Hydrogen in a hard sphere with a rhombic field

In atomic units and without spin, H = ½p² − 1/r + 0.4(x² − y²) in the continuum ball r < 3, with ψ = 0 at its wall. Enclose E, the lowest level with L_z ≡ 1 mod 2, odd parity in y and odd parity in z. Levels are counted within that sector.

Bounds are rounded outwards (lower ones and floors down, upper ones up). Gaps come from the printed numbers.

Split off U = 0.4(x² − y²), which is at least −3.6 in the ball. The rest separates, and local energies bound its first levels:
level | orbital (m) | at least | with U = −3.6
1 | 3d (1) | 1.292 | −2.308
2 | 5g (1) | 3.237 | −0.363
3 | 5g (3) | 3.237 | −0.363
4 | 4d (1) | 3.909 | 0.309
5 | 7i (1) | 5.689 | 2.089
6 | 7i (3) | 5.689 | 2.089
7 | 7i (5) | 5.689 | 2.089
8 | 6g (1) | 7.028 | 3.428

Try f = r²(3 − r)Y(2, 1), where Y(ℓ, m) are normalized spherical harmonics with Condon–Shortley signs, taken real and going as sin mφ.
  (x² − y²)Y(2, 1) = r²[−(2/7)Y(2, 1) + (√42/21)Y(4, 3) + (√6/21)Y(4, 1)], and ⟨r²⟩ = 252/55.
With ⟨½p²⟩ = 2 and ⟨1/r⟩ = 1/2, E ≤ 2 − 0.5 − 144/275 ≤ 0.977, and the variance is 1.852. Temple's bound E ≥ ⟨H⟩ − variance/(ρ − ⟨H⟩) needs a floor ρ under level 2 but above ⟨H⟩, and −0.363 is too low.

To raise it, replace U by sU − 3.6(1 − s), so that every level rises with s. A floor ρ for one level then stays valid at larger s. There, each negative root of (H − ρ)v = μ(H − ρ)²v in a basis gives a floor ρ + 1/μ for one of the levels below (Lehmann). With 168 polynomials, and each s chosen beforehand from their Ritz values:
s | floor used | new floors, from level 1 | seconds, given the matrices
0.3 | 3.428 for level 8 | −1.372, 0.495, 0.761, 1.284, 2.909, 3.116, 3.297 | 0.009
0.35 | 3.116 for level 6 | −1.219, 0.636, 0.945, 1.448, 3.045 | 0.009
0.8 | 3.045 for level 5 | 0.117, 1.886, 2.535, 2.951 | 0.008
0.9 | 2.951 for level 4 | 0.404, 2.161, 2.873 | 0.008
1 | 2.873 for level 3 | 0.687, 2.435 | 0.008
With ρ = 2.435 as the floor for level 2, the single function f gives about 0.9764 − 1.852/1.459, so E ≥ −0.3. Three orthogonal functions, each normalized, do better:
function | row of H | row of H² | coefficient
r²(3 − r)Y(2, 1) | 0.976, 0.655, 0.602 | 2.805, 8.120, 3.157 | 30
r²(3 − r)(r − 21/10)Y(2, 1) | 0.655, 4.279, 0.374 | 8.120, 38.661, 4.622 | −7
r⁴(3 − r)Y(4, 3) | 0.602, 0.374, 3.900 | 3.157, 4.622, 27.610 | −1
That mixture has ⟨H⟩ ≈ 785.987/950 ≈ 0.827, ⟨H²⟩ ≈ 911.387/950 ≈ 0.959 and variance 0.275, so 0.65 ≤ E ≤ 0.83.

Lehmann's lower bound is Temple's for the best mixture. Here it and Ritz's upper bound use polynomials in r, x, y and z that vanish at the wall, and Δ ≈ 1.75 is the distance to level 2.
degree | functions | Lehmann from 2.435 | Ritz | gap/Δ | seconds, given the matrices
3 | 1 | −0.3 | 1.0 | 0.74 | 0.003
4 | 2 | 0.65 | 0.86 | 0.12 | 0.003
5 | 5 | 0.659 | 0.729 | 0.040 | 0.003
6 | 8 | 0.684 | 0.696 | 0.0069 | 0.003
7 | 14 | 0.6849 | 0.6896 | 0.0027 | 0.003
9 | 30 | 0.68694 | 0.68711 | 9.7e-5 | 0.003
11 | 55 | 0.6870315 | 0.6870385 | 4.0e-6 | 0.004
13 | 91 | 0.687037637 | 0.687037722 | 4.9e-8 | 0.006
The first floor, −0.363, is below E itself.

The best function has ⟨x² − y²⟩ ≈ −1.99 (f has −1.31), and its largest weights are 0.9207 on Y(2, 1), 0.0557 on Y(4, 3), 0.0215 on Y(4, 1), 0.0014 on Y(6, 5) and 3.3e-4 on Y(6, 3) (uncertified).

Scaling the applied field:
factor | steps in s | level 2's floor before | after | lower | upper
0.1 | 1 | 2.877 | 3.166 | 1.24795 | 1.24796
0.3 | 1 | 2.157 | 3.015 | 1.14833 | 1.14834
0.7 | 3 | 0.717 | 2.690 | 0.90732 | 0.90733
1 | 5 | −0.363 | 2.435 | 0.68703 | 0.68704
1.3 | 9 | −1.443 | 2.176 | 0.43023 | 0.43024